The kinetic energy of NCl₂⁺ from density matrices under an energy cap

NCl₂⁺ lies in the yz plane, with z pointing from N along the bisector of its two equal bonds. It has N–Cl = 1.63 Å and ∠ClNCl = 118°. Ĥ is the Coulomb Hamiltonian of 10 electrons (30 more are frozen) in 8 orbitals: 8a₁² 2b₁² 7b₂² 2a₂² 9a₁² of Hartree–Fock (RHF) in cc-pVDZ, and the 3 virtual combinations closest to the STO-3G space. Its rounded integrals define a finite-basis problem, not the continuum one. Energies are in mEh, with totals counted from E(RHF) = −972.953 Eh. The Fock levels are 8a₁ −935 (53% on N), 2b₁ −872 (69% on Cl), 7b₂ −758 (100% on Cl), 2a₂ −749 (100% on Cl), 9a₁ −732 (72% on Cl), 3b₁ −271 (69% on N), 10a₁ −76 (62% on Cl) and 8b₂ 43 (53% on Cl). Percentages are uncertified weights of orbitals on sets of like atoms and, below, of vectors in excitations i → a of the RHF determinant (only the largest are listed).

ψ is the lowest of 318 ¹A₁ states (in C₂v), and A is the kinetic energy, ½Σp² over the 10 active electrons (in Eh). Operators are projected on these states. Enclose ⟨A⟩ in ψ by semidefinite programs over the 319 elements of the one- and two-electron density matrices, given the electron number N, the spin S and an upper bound U on the energy. Bounds are rounded outwards. Widths are taken from the printed bounds; other table entries, intermediate steps and diagnostics use unrounded values.

The one-electron matrix of A has the rounded eigenvalues 1.761, 1.978, 2.459, 2.527, 2.635, 2.942, 3.976, 4.104. Filling the unrounded ones from either end with 5 pairs gives A₋ = 22.72 ≤ A ≤ A₊ = 32.37. Shell by shell, RHF gives 2×2.018 (8a₁) + 2×1.942 (2b₁) + 2×2.635 (7b₂) + 2×2.459 (2a₂) + 2×2.554 (9a₁) ≈ 23.2. Every state has ⟨O†O⟩ ≥ 0 for O ~ aa (D), a†a† (Q) and a†a (G), and ⟨O†O + OO†⟩ ≥ 0 for aaa (T1) and a†aa (T2). For O ~ a†a that keep its spin and spatial symmetry, the eigenstate ψ also obeys 5 Brillouin equations ⟨[Ĥ, O]⟩ = 0 (B) and, being the lowest, stability, ⟨[O†, [Ĥ, O]]⟩ ≥ 0 (St). So ⟨A⟩ lies between the extremes of A over all density matrices that pass these tests and have ⟨Ĥ⟩ ≤ U; no gap is needed. With U = −56.79, from full CI, verified dual solutions give these intervals, whose widths are in units of 0.169, the distance from RHF's 23.215 to the uncertified true 23.384:
conditions | largest block | seconds | energy ≥ | ⟨A⟩ | width
D and occupations ≤ 2 | 13 | 0.34 | −4582 | [A₋, 32.37] | 57
DQ | 13 | 0.42 | −387 | [22.92, 28.36] | 32
DQG | 18 | 1.0 | −65.4 | [23.20, 23.71] | 3.0
DQG + B | 18 | 1.0 | −65.4 | [23.28, 23.63] | 2.1
DQG + T1 + T2 | 132 | 26 | −57.37 | [23.32, 23.46] | 0.83
DQG + T1 + T2 + B | 132 | 26 | −57.37 | [23.351, 23.434] | 0.49

B removes 31% of the DQG width. It cannot raise the energy bound, since the relaxed set is closed under orbital rotations. T1 and T2 take the distance from that bound to U from 8.61 to 0.58, for which a square-root law predicts a width of 0.51×√(0.58/8.61) ≈ 0.13; it is 0.14. Keeping occupations between 0 and 2, DQG + B gives [23.27, 23.68] without D, [23.23, 24.03] without Q and [23.20, 28.20] without G.

On states of this N and S, with the squares O†O sorted by O's spin, the DQG certificates read, with rounded multipliers, A − 23.20 ⪰ 0.0114(U − Ĥ) + squares, whose mean in ψ includes 59% from singlet G, 20% from triplet G and 8.6% from triplet Q; and 23.71 − A ⪰ 0.0183(U − Ĥ) + squares, whose mean in ψ includes 55% from singlet G, 17% from singlet Q and 14% from triplet G. DQG's extreme one-electron density matrices (uncertified) differ most in:
element | of A | at the minimum | in ψ | at the maximum
9a₁–10a₁ | 0.259 | 0.014 | 0.135 | 0.288
8a₁–10a₁ | 0.232 | 0.025 | 0.082 | 0.144
10a₁ | 4.037 | 0.021 | 0.045 | 0.118
3b₁ | 2.762 | 0.099 | 0.114 | 0.195
The minimum has |⟨[Ĥ, O]⟩| = 110 for the rotation of 2b₁ into 3b₁, and a violated doublet T2 condition, led by a†(10a₁) a(8b₂) a(9a₁). The maximum has |⟨[Ĥ, O]⟩| = 96 for the rotation of 9a₁ into 10a₁, and a violated doublet T2 condition, led by a†(10a₁) a(8b₂) a(9a₁).

Looser caps give these intervals, beside the extremes over genuine states under the same cap:
cap U | all ¹A₁ states (uncertified) | DQG | DQG + B | DQG + B + St
none | – | [A₋, 32.37] | [23.18, 31.42] | [23.19, 30.46]
0 (RHF) | [22.93, 24.20] | [22.92, 24.36] | [23.18, 24.15] | [23.19, 24.15]
−52.3 (CISD) | [23.23, 23.57] | [23.15, 23.79] | [23.25, 23.69] | [23.25, 23.69]
−56.79 (full CI) | [23.378, 23.391] | [23.20, 23.71] | [23.28, 23.63] | [23.28, 23.63]

Under the RHF cap, DQG + B gives a narrower interval than perfect knowledge of which density matrices belong to states would. With no cap, B and St leave 75% of DQG's interval, and B alone 85%. The RHF value, 23.2146, is first excluded by DQG + B, and DQG + T1 + T2 + B proves that correlation in this space raises ⟨A⟩ by 0.136 to 0.220 Eh.